Limits on short-range order in an alloy on the simple cubic lattice

The infinite simple cubic lattice consists of the integer points (x, y, z), with metric R² = x² + y² + z². A fraction θ of the sites hold solute atoms (n = 1), and the rest host atoms (n = 0). Each symmetry class of pairs has a mean P = ⟨nᵢnⱼ⟩ and a Warren–Cowley parameter α = (P − θ²)/(θ − θ²).

class | R² | example | pairs per site
1 | 1 | (0,0,0) to (1,0,0) | 3
3 | 3 | (0,0,0) to (1,1,1) | 4
4 | 4 | (0,0,0) to (2,0,0) | 3
5 | 5 | (0,0,0) to (2,1,0) | 12

Bound α₅ from both sides, over all arrangements with (θ, α₁, α₃, α₄) = (1/5, −0.1, 0.7, 0.4), (1/2, 0.6, 0.3, 0.2), (1/2, 0.5, 0.3, 0) or (1/4, 0, −0.1, −0.2).

An inequality that holds in every state of a small cluster can be averaged over all the cluster's symmetry images. That makes it a linear constraint on the moments (θ, P₁, P₃, P₄, P₅) in any configuration, periodic or not. Below, a, b, c, … are the values on a cluster's sites, in order, and brackets give the classes of their pairs. Coexisting domains of periodic structures attain any weighted mean of their moments.

For (1/5, −0.1, 0.7, 0.4), P = (1 + 4α)/25.
Trivially P₁ ≥ 0, so α₁ ≥ −1/4. Let I be solute atoms only where 3x + 4y − z ≡ 0 mod 8 (8-site cell, space group Fmmm), with moments (1/8, 0, 1/16, 1/24, 0). Let II be solute atoms only where x + y + z ≡ 0 mod 2 (2-site cell, rock-salt order), with moments (1/2, 0, 0, 1/2, 0). The mixture (4/5) I + (1/5) II attains it.
On the pair a (0,0,0), b (1,0,0) [in class 1], L₁ = ⟨b(1−a)⟩ = θ − P₁ ≥ 0.
P₁ = θ − L₁ ≤ 1/5, so α₁ ≤ 1. Let III be the pure host, with moments (0, 0, 0, 0, 0). Let IV be the pure solute, with moments (1, 1, 1, 1, 1). The mixture (4/5) III + (1/5) IV attains it.

Now fix α₁ = −0.1, so that P₁ = 3/125.
Trivially P₃ ≥ 0, so α₃ ≥ −1/4. Let V be solute atoms only at (0,0,0), (1,0,0), (3,0,0), (0,1,0), (0,3,0), (0,0,1), (0,0,3), with periods (2,2,2), (2,−2,2), (−2,2,2) (32-site cell, space group Im-3m), with moments (7/32, 1/16, 0, 1/16, 0). The mixture (48/125) III + (48/125) V + (29/125) II attains it.
On (0,0,0), (1,1,1) [in class 3], L₂ = ⟨a(1−b)⟩ = θ − P₃ ≥ 0.
P₃ = θ − L₂ ≤ 1/5, so α₃ ≤ 1. Let VI be solute atoms only at (0,0,0), with periods (1,1,1), (1,−1,1), (−1,1,1) (4-site cell, space group Im-3m), with moments (1/4, 0, 1/4, 1/4, 0). The mixture (34/125) III + (88/125) VI + (3/125) IV attains it.

Now fix α₃ = 0.7, so that P₁ = 3/125 and P₃ = 19/125.
On the triangle a (0,0,0), b (2,0,0), c (1,1,1) [ac, bc in class 3; ab in 4], the integer N = a+b−c has ⟨N⟩ = θ and ⟨N²⟩ = 3θ − 4P₃ + 2P₄, so N(N−1) ≥ 0 gives L₃ = θ − 2P₃ + P₄ ≥ 0.
P₄ = 2P₃ + L₃ − θ ≥ 13/125, so α₄ ≥ 2/5. Let VII be solute atoms only at (0,0,0), (0,3,0), with periods (1,0,1), (1,2,−1), (−1,2,1) (8-site cell, space group Cmmm), with moments (1/4, 1/24, 1/8, 0, 1/24). Let VIII be solute atoms only where x + y − z ≡ 0, 1 mod 4 (4-site cell, space group R-3m), with moments (1/2, 1/4, 1/4, 0, 1/4). The mixture (31/125) III + (52/125) VI + (36/125) VII + (6/125) VIII attains it.
On (0,0,0), (2,0,0) [in class 4], L₄ = ⟨b(1−a)⟩ = θ − P₄ ≥ 0.
P₄ = θ − L₄ ≤ 1/5, so α₄ ≤ 1. The mixture (46/125) III + (64/125) VI + (12/125) II + (3/125) IV attains it.

Now fix α₄ = 0.4, so that P₁ = 3/125, P₃ = 19/125 and P₄ = 13/125.
On a (1,1,−1), b (0,0,0), c (1,0,0), d (2,0,0), e (0,2,0), f (2,2,0), g (1,1,1), add these lines, whose means follow the arrows:
  a + b + d + g → 4θ
  −(bc + cd) → −2P₁
  −(ab + ad + ae + af + bg + dg + eg + fg) → −8P₃
  2ag + bd + ef → 4P₄
  ce + cf → 2P₅
Over 2⁷ states the least sum is 0, so L₅ = 2θ − P₁ − 4P₃ + 2P₄ + P₅ ≥ 0.
P₅ = P₁ + 4P₃ + L₅ − 2θ − 2P₄ ≥ 3/125, so α₅ ≥ −1/10. The mixture (31/125) III + (52/125) VI + (36/125) VII + (6/125) VIII attains it.
On a (1,0,−1), b (0,−1,0), c (0,0,0), d (0,1,0), e (2,1,0), f (1,0,1), add:
  a + e + f → 3θ
  bc → P₁
  −(ab + ad + ae + bf + df + ef) → −6P₃
  af + bd + de → 3P₄
  −ce → −P₅
Over 2⁶ states the least sum is 0, so L₆ = 3θ + P₁ − 6P₃ + 3P₄ − P₅ ≥ 0.
P₅ = 3θ + P₁ − 6P₃ + 3P₄ − L₆ ≤ 3/125, so α₅ ≤ −1/10. The mixture (31/125) III + (52/125) VI + (36/125) VII + (6/125) VIII attains it. That forces α₅ = −1/10.

For (1/2, 0.6, 0.3, 0.2), P = (1 + α)/4, so P₁ = 2/5, P₃ = 13/40 and P₄ = 3/10.
On a (0,0,0), b (1,0,0), c (2,0,0), d (0,1,0), e (1,1,0), f (2,1,0), g (0,2,0), k (1,2,0), l (0,0,1), add:
  8e + 6a + b + d → 16θ
  −(bc + dg + ef + ek) − 2(be + de) − 3(ab + ad) − 6al → −20P₁
  −6el → −6P₃
  −(bk + df) − 3(ac + ag) → −8P₄
  4(cl + gl) + 3(bg + cd) + af + ak + ck + fg → 18P₅
  4ae + 2(bl + dl) − 4(ce + eg) → 0, in a further class 2, with R² = 2
Over 2⁹ states the least sum is 0, so L₇ = 8θ − 10P₁ − 3P₃ − 4P₄ + 9P₅ ≥ 0.
P₅ = (10P₁ + 3P₃ + 4P₄ + L₇ − 8θ)/9 ≥ 29/120, so α₅ ≥ −1/30. Let IX be solute atoms only where y − z ≡ 0, 1, 2 mod 6 (6-site cell, space group Pmmm), with moments (1/2, 7/18, 1/3, 5/18, 2/9). Let X be solute atoms only where z ≡ 0, 1 mod 4 (4-site cell, space group P4/mmm), with moments (1/2, 5/12, 1/4, 1/3, 1/4). The mixture (1/40) III + (3/4) IX + (1/5) X + (1/40) IV attains it.
On a (0,0,−1), b (0,1,−1), c (0,0,0), d (1,0,0), e (2,0,0), f (0,1,0), g (1,1,0), k (2,1,0), l (1,2,0), m (0,0,1), o (0,1,1), add:
  3(a + f + m) + 2g + b + c + k + o → 15θ
  2(cd + fg) − ek − 2(dg + gl) − 4(ab + ac + bf + cf + cm + fo + mo) → −29P₁
  3(bl + lo) + 2(ag + bd + do + gm) → 14P₃
  4(am + bo) + 2(dl + fk) + ce → 13P₄
  3cl + el − (ae + ef + em) − 2(bk + ck + ko) − 4(ao + bm) → −13P₅
  4(af + bc + co + fm) − kl − 2(ad + bg + cg + df + dm + go) − 3fl → 0, in class 2
  2(ak + km) + be + eo − 3(al + lm) → 0, in a further class 6, with R² = 6
Over 2¹¹ states the least sum is 0, so L₈ = 15θ − 29P₁ + 14P₃ + 13P₄ − 13P₅ ≥ 0.
P₅ = (15θ − 29P₁ + 14P₃ + 13P₄ − L₈)/13 ≤ 87/260, so α₅ ≤ 22/65. The mixture (3/20) III + (1/4) VIII + (9/20) X + (3/20) IV only reaches 3/10. These bounds on α₅ span 19% of a lone pair's range, −1 to 1.

For (1/2, 0.5, 0.3, 0), P = (1 + α)/4, so P₁ = 3/8, P₃ = 13/40 and P₄ = 1/4.
On a (0,0,−1), b (1,0,−1), c (0,−1,0), d (1,−1,0), e (0,0,0), f (1,0,0), g (2,0,0), k (0,1,0), l (1,1,0), m (0,0,1), o (1,0,1), add:
  4(b + d + l + o) + e → 17θ
  fg − (ab + ae + bf + cd + ce + df + ef + ek + em + fl + fo + kl + mo) → −12P₁
  −4(ad + al + bc + bk + co + dm + ko + lm) → −32P₃
  4(am + bo + ck + dl) − eg → 15P₄
  4(ag + cg + gk + gm) − (ao + bm + cl + dk) → 12P₅
  ac + af + ak + bd + be + bl + cf + cm + de + do + el + eo + fk + fm + km + lo − 4(bg + dg + gl + go) → 0, in class 2
Over 2¹¹ states the least sum is 0, so L₉ = 17θ − 12P₁ − 32P₃ + 15P₄ + 12P₅ ≥ 0.
P₅ = (12P₁ + 32P₃ + L₉ − 17θ − 15P₄)/12 ≥ 53/240, so α₅ ≥ −7/60. Let XI be solute atoms only at (0,0,0), (1,0,0), (1,3,0), (0,0,1), (0,1,1), (0,1,2), with periods (1,0,1), (−1,2,1), (2,2,−2) (12-site cell, space group P2/m), with moments (1/2, 1/3, 7/24, 1/6, 7/36). The mixture (1/80) III + (3/10) XI + (27/40) IX + (1/80) IV attains it.
On the sites of L₉, add:
  4f + 3(a + c + k + m) + 2(b + d + l + o) → 24θ
  −2(ae + bf + ce + df + ek + em + fl + fo) − 4(ef + fg) − 5(ab + cd + kl + mo) → −44P₁
  3(ad + al + bc + bk + co + dm + ko + lm) → 24P₃
  6(bo + dl) + 4(am + ck + eg) → 24P₄
  −2(ag + cg + gk + gm) − 5(ao + bm + cl + dk) → −28P₅
  2(af + be + bg + cf + de + dg + el + eo + fk + fm + gl + go) − 2(ac + ak + cm + km) − 4(bd + bl + do + lo) → 0, in class 2
Over 2¹¹ states the least sum is 0, so L₁₀ = 6θ − 11P₁ + 6P₃ + 6P₄ − 7P₅ ≥ 0.
P₅ = (6θ − 11P₁ + 6P₃ + 6P₄ − L₁₀)/7 ≤ 93/280, so α₅ ≤ 23/70. The mixture (3/20) III + (2/5) VIII + (3/10) X + (3/20) IV only reaches 3/10. These bounds on α₅ span 22% of a lone pair's range, −1 to 1.

For (1/4, 0, −0.1, −0.2), P = (1 + 3α)/16, so P₁ = 1/16, P₃ = 7/160 and P₄ = 1/40.
Trivially P₅ ≥ 0, so α₅ ≥ −1/3. Let XII be solute atoms only where x + y − z ≡ 0 mod 4 (4-site cell, space group R-3m), with moments (1/4, 0, 0, 0, 0). Let XIII be solute atoms only at (0,0,0), (3,0,0), (0,3,0), (1,1,1), (2,1,1), (1,2,1), (1,1,2), (0,0,3), with periods (2,2,2), (2,−2,2), (−2,2,2) (32-site cell, space group Im-3m), with moments (1/4, 1/8, 1/16, 0, 0). The mixture (1/40) III + (2/5) XII + (1/20) VI + (1/2) XIII + (1/40) II attains it.
On a cluster of 13 sites, optimized weights (not listed), checked on all 2¹³ states, give L₁₁ = 15θ − 10P₁ + 16P₃ + 16P₄ − 33P₅ ≥ 0.
P₅ = (15θ − 10P₁ + 16P₃ + 16P₄ − L₁₁)/33 ≤ 169/1320, so α₅ ≤ 173/495. Let XIV be solute atoms only at (0,0,0), (1,0,1), with periods (2,0,0), (1,2,0), (1,0,2) (8-site cell, space group Fmmm), with moments (1/4, 1/24, 0, 1/12, 1/8). Let XV be solute atoms only at (0,0,0), (0,0,1), with periods (1,0,1), (1,2,−1), (−1,2,1) (8-site cell, space group Cmcm), with moments (1/4, 1/12, 0, 0, 1/12). Let XVI be solute atoms only where x + y − z ≡ 0 mod 3 (3-site cell, space group P-3m1), with moments (1/3, 0, 1/12, 0, 1/6). Let XVII be solute atoms only at (0,0,0), (0,2,0), (1,2,0), (0,3,0), (1,5,0), (0,0,1), (1,0,1), (0,1,1), (1,3,1), (0,4,1), (0,5,1), (1,0,2), (0,1,2), (1,1,2), (0,0,3), (0,0,4), (0,1,4), (1,0,5), (0,1,5), (1,1,5), with periods (2,0,2), (0,2,2), (2,4,−4) (40-site cell, space group C2/m), with moments (1/2, 1/5, 19/80, 1/10, 3/10). The mixture (29/160) III + (3/20) XIV + (3/8) XV + (27/160) XVI + (1/8) XVII only reaches 17/60. These bounds on α₅ span 51% of a lone pair's range, −1/3 to 1.

The searches whose results were kept took 3 s.